Ground-state energy of soft matter in 8 dimensions with the double-Gaussian potential exp(−1.2r²) − 0.5 exp(−4.8r²)

Identical classical particles lie in 8 dimensions at mean density 1, with the pair energy v(r) = exp(−1.2r²) − 0.5 exp(−4.8r²). They may coincide. Bound e₀, the infimum of the energy per particle e over all periodic configurations, with any cell and any number of particles in it.

Bounds are rounded outwards (lower ones down, upper ones up). Unless stated otherwise, gaps come from the printed bounds, and shares of the gap are rounded so that they add up.

Poisson summation gives, for any smooth and rapidly falling radial h,
e = [ĥ(0) − h(0)]/2 + ½ Σ n (v − h)(r) + ½ Σ m ĥ(k),
where n is the mean number of partners at distance r, m ≥ 0 is the Bragg intensity at |k| > 0 (1 for each reciprocal vector of a lattice), and transforms use exp(−2πik·x). The first term is Cohn and Kumar's bound if h ≤ v and ĥ ≥ 0. Numerically v̂(0) = 46.884, and v̂ dips to −0.0054 at k = 1.11, so h = v isn't allowed. The E₈ crystal has its first Bragg shell at 1.414, and putting that at the dip would take (1.414/1.11)⁸ = 6.9 particles per site.

The best trial crystal from a wider scan, and four of its rivals, with each pair on a site costing v(0) = 0.5. Both v and e use the unrounded r, and e covers all shells, with the tail bounded.
crystal | per site | first three r (n) on other sites | v(r) | e, at most
E₈ | 22 | 2.081 (5280), 2.943 (47520), 3.605 (147840) | 0.00553, 3.06×10⁻⁵, 1.69×10⁻⁷ | 20.585254
E₈ | 23 | 2.093 (5520), 2.96 (49680), 3.625 (154560) | 0.00522, 2.72×10⁻⁵, 1.42×10⁻⁷ | 20.58580
E₈ | 21 | 2.069 (5040), 2.926 (45360), 3.584 (141120) | 0.00587, 3.45×10⁻⁵, 2.02×10⁻⁷ | 20.59219
E₈ | 24 | 2.104 (5760), 2.975 (51840), 3.644 (161280) | 0.00493, 2.43×10⁻⁵, 1.20×10⁻⁷ | 20.59349
E₈ | 20 | 2.057 (4800), 2.908 (43200), 3.562 (134400) | 0.00625, 3.90×10⁻⁵, 2.44×10⁻⁷ | 20.6070

A certificate of degree 3. With x = 0.25πr² and y = πk²/0.25, the transform takes x, x², x³ times e⁻ˣ to 4 − y, 20 − 10y + y², 120 − 90y + 18y² − y³ times 0.25^(−4) e⁻ʸ. So
h = (0.4995 − 0.14x + 0.0128x² − 0.0003953x³) e⁻ˣ has
ĥ = 0.25^(−4) (0.148064 + 0.047577y + 0.0056846y² + 0.0003953y³) e⁻ʸ.
Interval arithmetic proves h ≤ v and ĥ ≥ 0. It's nearly tight at r = 0 (v = 0.5000, h = 0.4995), r = 2.38 (v = 0.001117, h = 0.001113) and r = 4.19 (v = 7.089×10⁻¹⁰, h = −3.452×10⁻⁸). With ĥ(0) = 37.904 it gives e₀ ≥ 18.7.

Higher degrees, verified in the same way, with the best of five widths. Gaps are relative to the correlation energy, 2.857, by which the upper bound undercuts the 23.442 of uncorrelated particles. The shells (uncertified) are the first with a weight over 0.001 in the relaxed optimum, the cheapest n, m ≥ 0 that obey Poisson's formula to that degree. No configuration need have them.
degree | x/πr² | r (n) | k (m) | lower bound | gap | seconds (for that width)
3 | 0.25 | 0 (33.7), 2.381 (1.85×10⁴), 4.193 (5.13×10⁶) | – | 18.82 | 62% | 0.01
7 | 0.5 | 0 (23.3), 2.131 (6638), 3.166 (122737) | 0.959 (270), 1.405 (3939) | 20.460 | 4.4% | 0.03
15 | 0.6 | 0 (21.4), 2.088 (5428), 2.963 (5.16×10⁴) | 0.959 (242), 1.361 (2268) | 20.57715 | 0.28% | 0.05
27 | 0.5 | 0 (21.4), 2.086 (5383), 2.951 (48553) | 0.959 (240), 1.356 (2165) | 20.58420 | 0.037% | 0.09
41 | 0.5 | 0 (21.4), 2.086 (5381), 2.95 (4.84×10⁴) | 0.959 (240), 1.356 (2160) | 20.584556 | 0.024% | 0.4
So 20.584556 ≤ e₀ ≤ 20.585254.

The gap, from unrounded values, shell by shell in the best trial state:
shell | n or m | share of gap
r = 0 | 21 | 0.6%
r = 2.081 | 5280 | 30.9%
r = 2.943 | 47520 | 8.7%
k = 0.961 | 240 | 41.9%
k = 1.359 | 2160 | 9.1%
k = 1.664 | 6720 | 1.7%
Farther shells supply 7.1%.

The last h also proves e₀ ≥ 20.834556ρ − 0.25 at every density ρ. If no two particles are closer than r₀, h ≤ v is only needed beyond it, and degree 41 gives e ≥ 20.6284 for r₀ = 0.05. So no configuration that keeps all particles 0.05 apart can reach e₀.